Ternary alloy on the centred rectangular lattice: how to share the energy among clusters

The infinite centred rectangular lattice consists of the integer points (x, y) with x + y even, with metric R² = x² + 2y². Each site holds an atom X, Y or Z. An X or Y has the energy −μ, and a pair of them has V, labelled by its symmetry class and species. Z has no energy.

class | R² | example | pairs per site
1 | 3 | (0,0) to (1,1) | 2

Bound the ground-state energy per site, E₀, for (V₁_XX, V₁_YY, V₁_XY, μ_X, μ_Y) = (6, 3, 5, 3, 3), (5, 4, −4, 3, 7) and (4, 1, 1, 4, 3).

With θ and P the fractions of sites and of ordered pairs that hold those species, the energy per site is E = 2V₁_XX P₁_XX + 2V₁_YY P₁_YY + 4V₁_XY P₁_XY − μ_X θ_X − μ_Y θ_Y. If a cluster's energy ε averages to E over its symmetry images, then E₀ ≥ min ε. Equal shares divide each coefficient by the number of such terms in the cluster. Optimized shares, from a linear program, move weight between terms that are congruent under the lattice's symmetries. Consistent marginals also allow differences of congruent products that are not in H, which average to zero too. Every bound is checked exactly on all states. The clusters need not be nested, and a site's letter also stands for its value.

sites | cluster | terms in θ_X, θ_Y, P₁_XX, P₁_YY, P₁_XY | states up to symmetry
2 | a (0,0), b (1,1) | 2, 2, 1, 1, 2 | 6
4 | a (1,−1), b (0,0), c (2,0), d (1,1) | 4, 4, 4, 4, 8 | 36
5 | a (0,0), b (2,0), c (1,1), d (0,2), e (2,2) | 5, 5, 4, 4, 8 | 81
7 | a (1,−1), b (0,0), c (2,0), d (1,1), e (0,2), f (2,2), g (1,3) | 7, 7, 8, 8, 16 | 648

The 2-site cluster can be checked by hand. The table below lists its states up to symmetry, with their sums of the terms in θ_X, θ_Y, P₁_XX, P₁_YY, P₁_XY, and their energies.
For (6, 3, 5, 3, 3), equal shares for (θ_X, θ_Y, P₁_XX, P₁_YY, P₁_XY) are (−3/2, −3/2, 12, 6, 10), which gives ε₁ ≥ −3/2.
For (5, 4, −4, 3, 7), equal shares are (−3/2, −7/2, 10, 8, −8), which gives ε₂ ≥ −13.
For (4, 1, 1, 4, 3), equal shares are (−2, −3/2, 8, 2, 2), which gives ε₃ ≥ −2.

ab | sums of its terms | 2ε₁ | 2ε₂ | 2ε₃
ZZ | 0, 0, 0, 0, 0 | 0 | 0 | 0
ZX | 1, 0, 0, 0, 0 | −3 | −3 | −4
ZY | 0, 1, 0, 0, 0 | −3 | −7 | −3
XX | 2, 0, 1, 0, 0 | 18 | 14 | 8
XY | 1, 1, 0, 0, 1 | 14 | −26 | −3
YY | 0, 2, 0, 1, 0 | 6 | 2 | −2

For (6, 3, 5, 3, 3), take species Y where x ≡ 0 mod 2; otherwise species Z (2-site cell). Its moments (θ_X, θ_Y, P₁_XX, P₁_YY, P₁_XY) are (0, 1/2, 0, 0, 0), so E₀ ≤ −3/2. The table gives a lowest state of each cluster under equal shares, and its lower bounds. Gaps, in brackets, are relative to the ordering energy (a uniformly random configuration’s energy minus this one’s), 20/9 + 3/2 = 67/18. Consistent marginals gain nothing over optimized shares on these clusters. An entry “same” repeats the bound to its left.

sites | lowest state | equal | optimized
2 | ZX | −3/2 | same
4 | ZXXZ | −3/2 | same
5 | XXZXX | −12/5 (24%) | −3/2
7 | ZXXZXXZ | −12/7 (5.8%) | −3/2

So E₀ = −3/2. On 5 sites equal shares pick XXZXX, which, averaged over the cluster's symmetries, gives ⟨cˣ⟩ = 0 but ⟨aˣ⟩ = 1 (aˣ is 1 if a holds X, and otherwise 0), although these are congruent.

For (5, 4, −4, 3, 7), take species Y where x ≡ 0 mod 2; otherwise species X (2-site cell). Its moments are (1/2, 1/2, 0, 0, 1/2), so E₀ ≤ −13. Gaps, in brackets, are relative to the ordering energy, −28/9 + 13 = 89/9. Consistent marginals gain nothing over optimized shares on these clusters.

sites | lowest state | equal | optimized
2 | XY | −13 | same
4 | XYYX | −13 | same
5 | YYXYY | −71/5 (12%) | −13
7 | XYYXYYX | −93/7 (2.9%) | −13

So E₀ = −13. On 5 sites equal shares pick YYXYY, which gives ⟨aˣcʸ⟩ = 0 but ⟨aʸcˣ⟩ = 1.

For (4, 1, 1, 4, 3), take species X where x ≡ 0 mod 2; otherwise species Z (2-site cell). Its moments are (1/2, 0, 0, 0, 0), so E₀ ≤ −2. Gaps, in brackets, are relative to the ordering energy, −7/9 + 2 = 11/9. Consistent marginals gain nothing over optimized shares on these clusters.

sites | lowest state | equal | optimized
2 | ZX | −2 | same
4 | ZXXZ | −2 | same
5 | XXZXX | −16/5 (98%) | −2
7 | ZXXZXXZ | −16/7 (23%) | −2

So E₀ = −2.

The linear programs for the two largest clusters took 0.06 s on 5 sites and 0.3 s on 7 sites.